Sums of squares for a spin-½ chain of period two with XYY, XZ, ZZ and X terms

Each cell n ∈ ℤ has two spins ½, with Pauli matrices (Xₙ, Yₙ, Zₙ) and (X′ₙ, Y′ₙ, Z′ₙ), and

H = Σₙ [−XₙY′ₙYₙ₊₁ − X′ₙZₙ₊₁ + 2 ZₙZ′ₙ − 0.5 Xₙ].

Bound the ground-state energy per cell, e, by writing H as a constant plus squares.

Bounds are rounded outwards (lower ones down, upper ones up), but values after ≈ are rounded to the nearest. Gaps come from the printed numbers.

Term by term, e ≥ −4.5. Anticommuting terms do better: (−X₁Y′₁Y₂ + 2Z₂Z′₂ − 0.5X₂)² = 5.25, which leaves −X′₁Z₂, so e ≥ −√5.25 − 1 ≥ −3.292.

A square A†A has a nonnegative mean, and a Pauli string's lies in [−1, 1]. Write ≃ for equality once summed over translates.
A = 9 − 2X₂ + 6Z₂Z′₂ − 6X₁Y′₁Y₂ + Z₁Y′₁Y₂ has A†A = 158 − 36X₂ + 108Z₂Z′₂ − 108X₁Y′₁Y₂ + 18Z₁Y′₁Y₂ ≃ 158 − 36X₁ + 108Z₁Z′₁ − 108X₁Y′₁Y₂ + 18Z₁Y′₁Y₂.
B = 9 − X₂ + 6Z₁Z′₁ − 6X′₁Z₂ − Z₁Y′₁Y₂ has B†B = 155 − 18X₂ + 108Z₁Z′₁ − 108X′₁Z₂ − 18Z₁Y′₁Y₂ ≃ 155 − 18X₁ + 108Z₁Z′₁ − 108X′₁Z₂ − 18Z₁Y′₁Y₂.
The summand of H is then ≃ (1/108) A†A + (1/108) B†B − 313/108, so e ≥ −313/108 ≈ −2.8981.

Matrix-product states of bond dimension χ give e ≤ −2.629 (χ = 2), −2.691 (χ = 4) and −2.699 (χ = 8 to 32). From its unrounded means, the best has ⟨A†A⟩ = 14.9 and ⟨B†B⟩ = 6.5. With their weights these contribute 0.138 + 0.060 = 0.198, which up to rounding is its excess over −313/108. The best product state found has −2.291, which puts the correlation energy at about 0.408. Gaps to −2.699 below are fractions of that.

A semidefinite program finds the best squares built from all strings, of limited length, in a window of sites (ordered 1, 1′, 2, …), with leftover terms of H bounded by their size:

most factors | most sites spanned | window | strings | e ≥ | gap | time
1 | 1 | 4 | 13 | −4.042 | 329% | 0.02 s
1 | 1 | 12 | 37 | −4.042 | 329% | 0.03 s
2 | 2 | 4 | 40 | −2.890 | 47% | 0.04 s
2 | 2 | 10 | 112 | −2.858 | 39% | 0.7 s
2 | 3 | 6 | 100 | −2.821 | 30% | 0.4 s
3 | 3 | 4 | 112 | −2.890 | 47% | 0.2 s
3 | 3 | 6 | 208 | −2.779 | 20% | 5 s
2 | 3 | 10 | 184 | −2.818 | 29% | 5 s

So −2.779 ≤ e ≤ −2.699. The lower bound comes from the row (3, 3, 6), by a separate certificate that is not printed. The row (2, 3, 6) falls from −2.821 to −2.876 when the squares may not use Yₙ anywhere, −2.874 without XₙZ′ₙ, −2.845 without XₙY′ₙ, −2.830 without XₙX′ₙ, −2.830 without Z′ₙYₙ₊₁, −2.828 without X′ₙZₙ₊₁, −2.826 without ZₙZ′ₙ and −2.826 without the identity. Other strings, which it uses no more than these, were not tested.

uncertified mean | best row's optimum | trial state
XₙY′ₙYₙ₊₁ | 0.476 | 0.408
X′ₙZₙ₊₁ | 0.590 | 0.549
ZₙZ′ₙ | −0.786 | −0.780
Xₙ | 0.282 | 0.364
ZₙY′ₙYₙ₊₁ | −0.077 | −0.090